An image state above a dielectric film

A film of thickness d = 20 and permittivity 1.5 lies on a substrate of permittivity 4.5, so v = 0.05/z + 0.12Σ (−0.1)ⁿ⁻¹/(z + 20n) over n ≥ 1. In atomic units H = −½ d²/dz² + V on the continuum z > 0, with a hard wall at 0 and V = −v. Enclose E, the lowest level.

Bounds are rounded outwards (lower ones down, upper ones up), and coefficients so as to raise the parabola. Gaps and percentages come from the printed numbers.

Near 0, v ≈ 0.05/z + 0.005719, and far out v ≈ (7/44)/z − (240/121)/z². Since V ≥ −(7/44)/z, the Coulomb level with no nodes, n = 1, gives E ≥ −(7/44)²/(2·1²) = −49/3872. V is concave in z², so it lies below the parabola −0.00602 + 0.000002463z² that touches at z = 26. Its frequency is ω = √0.000004926, so E ≤ −0.00602 + 1.5ω ≤ −0.00269.

The positive function ψ = z (z + 19)^(0.722) exp(−0.088z) has
  Hψ/ψ = V − 0.003872 + 0.05/z + 0.101536/(z + 19) + 0.100358/(z + 19)².
Interval arithmetic shows that this exceeds −0.00404 everywhere, so by Barta's theorem E does too.
Some values, each from the unrounded v:
z | z·v | V | parabola | Hψ/ψ
0.6 | 0.0533 | −0.0889 | −0.00602 | −0.00398
2 | 0.0604 | −0.0302 | −0.00601 | −0.00400
5 | 0.0728 | −0.0146 | −0.00596 | −0.00402
10 | 0.0878 | −0.00878 | −0.00577 | −0.00403
20 | 0.106 | −0.00531 | −0.00503 | −0.00402
30 | 0.117 | −0.00391 | −0.00380 | −0.00400
50 | 0.130 | −0.00259 | 1.38e-4 | −0.00397
100 | 0.142 | −0.00142 | 0.0186 | −0.00393

Temple's E ≥ ⟨H⟩ − variance/(ρ − ⟨H⟩) needs a floor ρ under all but one level. Counting nodes in a staircase below V gives ρ = −0.0016. The trial φ = z (1 + 0.045z)exp(−0.095z) has Hφ = z (0.0017875 − 0.0002030625z)exp(−0.095z) + (V + 0.05/z)φ, so ⟨H⟩ ≈ 0.002476 − 0.006487 = −0.004011, the first term being kinetic, with variance 4.12e-9. Subtracting 4.12e-9/0.00241 gives E ≥ −0.004013.

Lehmann's and Ritz's bounds from z (1 + (α − 0.05)z)exp(−αz), with a geometric sequence of α chosen afresh in each row. The moments (uncertified) are Ritz's, and the variance is that of the mixture with the highest Temple bound. Gaps are relative to the binding at the best upper bound.
functions | first α | ratio | ⟨z⟩ | ⟨v⟩ | variance | lower | upper | gap/binding | seconds, given the α
1 | 0.095 | – | 20.5 | 0.00649 | 4.1e-9 | −0.0040123 | −0.0040105 | 4.5e-4 | 0.01
2 | 0.089 | 1.2 | 20.9 | 0.00640 | 2.2e-11 | −0.0040117764 | −0.0040117673 | 2.3e-6 | 0.01
3 | 0.089 | 1.2 | 20.9 | 0.00640 | 3.6e-11 | −0.0040117714 | −0.0040117675 | 9.7e-7 | 0.02

So −0.0040117714 ≤ E ≤ −0.0040117675. Half of the variance comes from z < 32 with one function, and from z < 52 with 3. Relative to the binding energy, the earlier lower bounds fall short of the best upper one by 215% (Coulomb) and 0.70% (Barta). The state is bound by about 109 meV, 1.1 nm above the wall on average.

Some low levels:
level | parabola | lower | upper
1 | −0.00269 | −0.0040118 | −0.0040117
2 | −0.000809 | −0.0015674 | −0.0015673
3 | −0.000372 | −0.0008489 | −0.0008488
4 | −0.000209 | −0.0005337 | −0.0005336
The first two levels' upper bounds give binding energies in the ratio 2.6, against 4 for 1/z.